A random-field ferromagnet on the square bilayer, repeating every 24 sites

The infinite square bilayer consists of the integer points (x, y, z) with z = 0 or 1, with metric R² = x² + y² + z². Spins σ = ±1 have H = −Σ J σσ′ − Σ η σ, with bonds on the pairs at R² = 1. The couplings have periods (4,0,0) and (0,3,0). A cell's sites are a (0,0,0), b (1,0,0), c (2,0,0), d (3,0,0), e (0,1,0), f (1,1,0), g (2,1,0), h (3,1,0), i (0,2,0), j (1,2,0), k (2,2,0), l (3,2,0), m (0,0,1), n (1,0,1), o (2,0,1), p (3,0,1), q (0,1,1), r (1,1,1), s (2,1,1), t (3,1,1), u (0,2,1), v (1,2,1), w (2,2,1), x (3,2,1). Two letters name a bond, which may cross into the next cell. Unless listed, J = 1 and η = 0.

Sample 1: η = −1 on k; η = 1 on c, l, m; η = 2 on g, i; η = −3 on n; η = 3 on h; η = −4 on p; η = 4 on d; η = −5 on o, u, v; η = 5 on t.
Sample 2: η = −1 on h; η = 1 on b, t; η = −2 on n, r; η = 2 on x; η = 3 on q; η = −4 on u; η = −5 on j; η = 5 on a, d.
Sample 3: η = −1 on c; η = −2 on p; η = −3 on s; η = 3 on x; η = −5 on r; η = 5 on q.
Sample 4: η = 1 on l, w; η = −2 on r, v, x; η = 2 on k, n; η = −3 on h, q, t; η = 3 on f, m, o; η = −4 on c, e, g, u; η = 4 on i; η = −5 on a, p; η = 5 on d, s.

Bound each sample's ground-state energy per cell, E₀, over all configurations of the infinite lattice.

Per cell, E = −S + 2W, where S is the sum of the strengths |J| and |η|, and W is that sum over the broken (positive) terms. A path of bonds between opposite fields, written [a…b], must break a bond or an end's field. If such paths are weighted so that those through each term add to at most its strength, their total weight is at most W. Those tried here repeat no letter and have at most 6 terms.

Sample 1 has S = 102. Its shortest candidates have 3 terms ([ck], [co], [dp], [gk], [iu], [kl], [mn], [mp], [mu], [pt]), and the best weights give W ≥ 6. Breaking dp, iu, pt, c, k, m in every cell (a single letter is a field) would pay for these, but gives [dco] no break. Allowing up to 4, 5 terms (44, 194 candidates) gives 12, 17.
The certificate puts weight 1 on [dp], [iu], [mn], [pt], [cbn], [dco], [gso], [hgk], [ijv], [txu], [dlxp], [damu], [gfrv], [hequ], [lkwv], [nrqt], [owst]. So E₀ ≥ −102 + 2·17 = −68.
Setting σ = −1 only on m, n, o, p, q, r, s, u, v, w, x breaks am, bn, co, dp, eq, fr, gs, iu, jv, kw, lx, pt, qt, st, tx, k, m, so W = 17 and E₀ = −68. The shortest paths proved 35% of W.

Sample 2 has S = 91. Its shortest candidates have 3 terms ([bj], [bn], [dh], [ht], [qr], [qu], [ux]), and the best weights give W ≥ 5. Breaking qr, qu, ux, b, h in every cell would pay for these, but gives [aij] no break. Allowing up to 4, 5 terms (30, 142 candidates) gives 10, 14.
The certificate puts weight 1 on [bn], [dh], [qu], [qr], [ux], [aiu], [abj], [amu], [nmq], [rst], [aefj], [dlij], [dckj], [jvwx]. So E₀ ≥ −91 + 2·14 = −63.
Setting σ = +1 on the whole cell breaks h, j, n, r, u, so W = 14 and E₀ = −63. The shortest paths proved 36% of W.

Sample 3 has S = 79. Its shortest candidates have 3 terms ([px], [qr]), and the best weights give W ≥ 2. Breaking px, qr in every cell would pay for these, but gives [ptx] no break. Allowing up to 4, 5 terms (9, 34 candidates) gives 5, 8.
The certificate puts weight 1 on [px], [qr], [ptx], [qts], [swx], [quvr], [qmnr], [qefr]. So E₀ ≥ −79 + 2·8 = −63.
Setting σ = −1 on the whole cell breaks q, x, so W = 8 and E₀ = −63. The shortest paths proved 25% of W.

Sample 4 has S = 130. Its shortest candidates have 3 terms ([ad], [ai], [am], [cd], [ck], [co], [dh], [dp], [ef], [ei], [fg], [fr], [gk], [gs], [hl], [iu], [lx], [mp], [mq], [mu], [nr], [nv], [op], [rs], [st], [vw], [wx]), and the best weights give W ≥ 23. Breaking ad, ai, cd, ck, co, dh, dp, ef, ei, fg, gk, gs, iu, nv, op, st, l, m, r, w in every cell would pay for these, but gives [abf] no break. Allowing up to 4, 5 terms (137, 532 candidates) gives 28, 29.
The certificate puts weight 1 on [ai], [ad], [cd], [dh], [dp], [ei], [ef], [fg], [fr], [gk], [gs], [iu], [lx], [mq], [mu], [mp], [nr], [nv], [op], [st], [wx], [cos], [dlh], [owv], [qrs], [abjk], [ckws], [cbno], [ijvu]. So E₀ ≥ −130 + 2·29 = −72.
Setting σ = +1 only on d, i, k, l, o, s, w breaks ad, ai, cd, ck, co, dh, dp, ei, gk, gs, hl, ij, iu, jk, lx, no, op, rs, st, vw, wx, f, m, n, so W = 29 and E₀ = −72. The shortest paths proved 79% of W.

All this took 0.3 s, with the cell's paths already listed.